The first gap of a non-separable two-dimensional optical lattice, without searching the zone

An atom in the infinite continuum has H = −(∂x² + ∂y²) + V, of period 2π in each coordinate, with

V = −2 C₁ − 1.5 C₂ − 0.4 C₃
C₁ = cos x
C₂ = cos y
C₃ = cos 3x cos y

All quantities are dimensionless, and Eₙ(k) is the nth Bloch level. Bound Δ = min E₂(k) − max E₁(k).

Bounds are rounded outwards (lower ones down, upper ones up). Percentages and bounds on Δ come from the printed numbers.

First compare with separable potentials. For factors in [−1, 1], a product falls short of 1 by at most the sum of their shortfalls, and is at most the mean of their squares. Both bounds are exact at the origin:

−1 + cos 3x + cos y ≤ C₃ ≤ 1/2 + (1/4) cos 6x + (1/4) cos 2y
V ≥ V₋ = −0.2 − 2 cos x − 0.1 cos 6x − 1.5 cos y − 0.1 cos 2y
V ≤ V₊ = 0.4 − 2 cos x − 0.4 cos 3x − 1.9 cos y

Their bands are sums of one-dimensional bands, whose edges are periodic or antiperiodic levels. Leaving out the constants:

axis | V₋: band 1 starts above | V₋: band 2 starts above | V₊: band 1 ends below
x | −1.071 | 0.579 | −1.110
y | −0.736 | 0.662 | −0.989

So E₁ ≤ 0.4 − 1.11 − 0.989 = −1.699 and, exciting along y, E₂ ≥ −0.2 − 1.071 + 0.662 = −0.609. That proves Δ ≥ 1.09.

Next put walls at x, y = ±π. Every Bloch state is allowed by free (Neumann) walls, and every state within hard (Dirichlet) walls obeys any Bloch condition. So at all k, E₂ is at least the second free level N₂, and E₁ at most the first hard level D₁. The box's states separate by parity. Term by term, V ≥ v = −(2×1 + 1.5×1 + 0.4×1) = −3.9.

The factor cosⁿ(x/2) vanishes on the walls, and has ⟨−∂x²⟩ = n²/(8n − 4) and ⟨cos hx⟩ = n!²/[(n − h)!(n + h)!]. The product with n = 3 and 3 has kinetic energy 9/20 + 9/20, and ⟨C₁⟩ = 3/4, ⟨C₂⟩ = 3/4 and ⟨C₃⟩ = 3/80. So D₁ ≤ −1.740, which with the bound from V₋ gives Δ ≥ 1.131.

N₂ is the least of the second all-even free level and the other parities' lowest ones.

In large bases of sines and cosines, Ritz's method and a Schur complement, with V ≥ −3.9 on the omitted functions, give:

walls | first function | its energy | lowest level | second level
free | 1 | 0 | [−1.810, −1.809] | [0.449, 0.450]
free | sin(y/2) | 1 | [−0.44395, −0.44394] | –
free | sin(x/2) | 1.25 | [−0.073, −0.072] | –
free | sin(x/2) sin(y/2) | 2.25 | [1.207, 1.208] | –
hard | cos(x/2) cos(y/2) | −1.25 | [−1.79270, −1.79269] | –

So N₂ ≥ −0.44395, from the sin(y/2) level, D₁ ≤ −1.79269, and Δ ≥ 1.34874. Conversely, E₂ ≤ −0.44394 at k = (0, 1/2) and E₁ ≥ −1.79270 at (1/2, 1/2), so Δ ≤ 1.34876. Reflected in the walls, a box's states are Bloch states, and here the walls lose nothing within the precision. Smaller bases, with at least one function for each level, fall short of that upper bound on Δ as follows.

kinetic energy up to | free functions | N₂ ≥ | D₁ ≤ | Δ ≥ | relative shortfall | time
1 | 6 | −3.18 | −1.24 | −1.94 | 244% | 20 ms
2.5 | 13 | −1.59 | −1.72 | 0.13 | 90% | 48 ms
5 | 22 | −0.495 | −1.756 | 1.261 | 6.5% | 23 ms
10 | 39 | −0.4459 | −1.7889 | 1.3430 | 0.43% | 24 ms
20 | 71 | −0.44396 | −1.79248 | 1.34852 | 0.018% | 25 ms
40 | 139 | −0.44395 | −1.79269 | 1.34874 | 0.0015% | 53 ms

Moving one pair of walls to 0 and 2π gives N₂ ≥ −1.805 and D₁ ≤ −0.058 for x; N₂ ≥ −1.798 and D₁ ≤ −0.438 for y. Each of these fails to separate the bands.